Saturation field of competing exchange on a modulated dice lattice, J = (0.5, 0.6, −1, 0.4)

Spins 1/2 sit on an infinite dice lattice with a periodic pattern of couplings. Its 2D cell has three sites (A, B, C), and C(−1,0) is C shifted by (−1,0) cells. Each cell's six bonds form four symmetry classes:
class 1, J₁ = 0.5: A–B (making dimers)
class 2, J₂ = 0.6: A–C(−1,0), A–C(0,−1) (making chains)
class 3, J₃ = −1: A–B(1,0), A–B(0,1) (making chains)
class 4, J₄ = 0.4: A–C (making dimers)
H = Σ J Sᵢ·Sⱼ − h Σ Sᶻᵢ counts each bond once, with ħ = 1. Bound h*, the least h at which the fully polarized state is a ground state.

Bounds are rounded outwards (lower ones down, upper ones up). Gaps come from the printed bounds.

Let p₁, p₂, p₃, p₄ average the singlet projector Π = 1/4 − S·S by class, and n average ν = 1/2 − Sᶻ. A cell's energy exceeds the polarized state's by −0.5 p₁ − 1.2 p₂ + 2p₃ − 0.4 p₄ + 3hn. Since 0 ≤ Πᵢⱼ ≤ νᵢ + νⱼ, and the antiferromagnetic couplings sum to 2.1 at A, 0.5 at B and 1.6 at C, h* ≤ 2.1.

Give a magnon, or one flipped spin, the amplitudes u = −3, −1, 4 on A, B, C in every cell. A bond's Π is then (Δu)²/2, and by class Σ(Δu)² is 4, 2 × 7² = 98, 2 × 2² = 8 and 49. So h* ≥ (0.5 × 4 + 0.6 × 98 − 8 + 0.4 × 49)/(2 × 26) = 181/130 > 1.392.

A search for compact bound states of two, three or four magnons found none that beats one magnon.

Spread the coefficients of −0.5 p₁ − 1.2 p₂ + 2p₃ − 0.4 p₄ + 3hn over a cluster to make an operator W, perhaps with added terms whose weights cancel over equivalent places. If W ≥ 0, then summing its symmetry copies shows that no state lies below the polarized one, so h* ≤ h. Here is one of 12 clusters tried with tuned weights, the best trade-off of bound and simplicity in its size range:
I, A with three of its six neighbours and two further sites: A, C, B(1,0), B(0,1), A(1,0), A(0,1)
The table has the best h at which a search by Newton's method certified each, to 0.001, with the number of free weights in brackets.
cluster | sites | equal weights | tuned weights | added pair terms | added three-site terms | gap relative to 1.392 | seconds
I | 6 | 1.835 | 1.393 (1) | none free | none free | 0.072% | 0.6

At h = 1.4, number the sites of I from 1 to 6 and share out these weights evenly:
Π, class 1, total −0.5: −0.5 over 3–5, 4–6
Π, class 2, total −1.2: −1.2 over 2–5, 2–6
Π, class 3, total 2: 2 over 1–3, 1–4
Π, class 4, total −0.4: −0.4 over 1–2
ν, A sites, total 1.4: −0.2 over 1; 1.6 over 5, 6
ν, B sites, total 1.4: 1.4 over 3, 4
ν, C sites, total 1.4: 1.4 over 2
With 1 to 6 flipped spins, W's lowest levels are 0.0030, 0.22, 0.52, 1.0, 1.8, 4.2. Interval Cholesky factorization proves W ≥ 0.0029 outside the polarized state, where it vanishes, so h* ≤ 1.4. The table's 1.393 comes from a separate certificate at that h, with the weights tuned to seven decimals.

The best upper bound is the table's entry for I with tuned weights, whose certificate isn't printed. So 1.392 ≤ h* ≤ 1.393. The two sides are only 0.001 apart.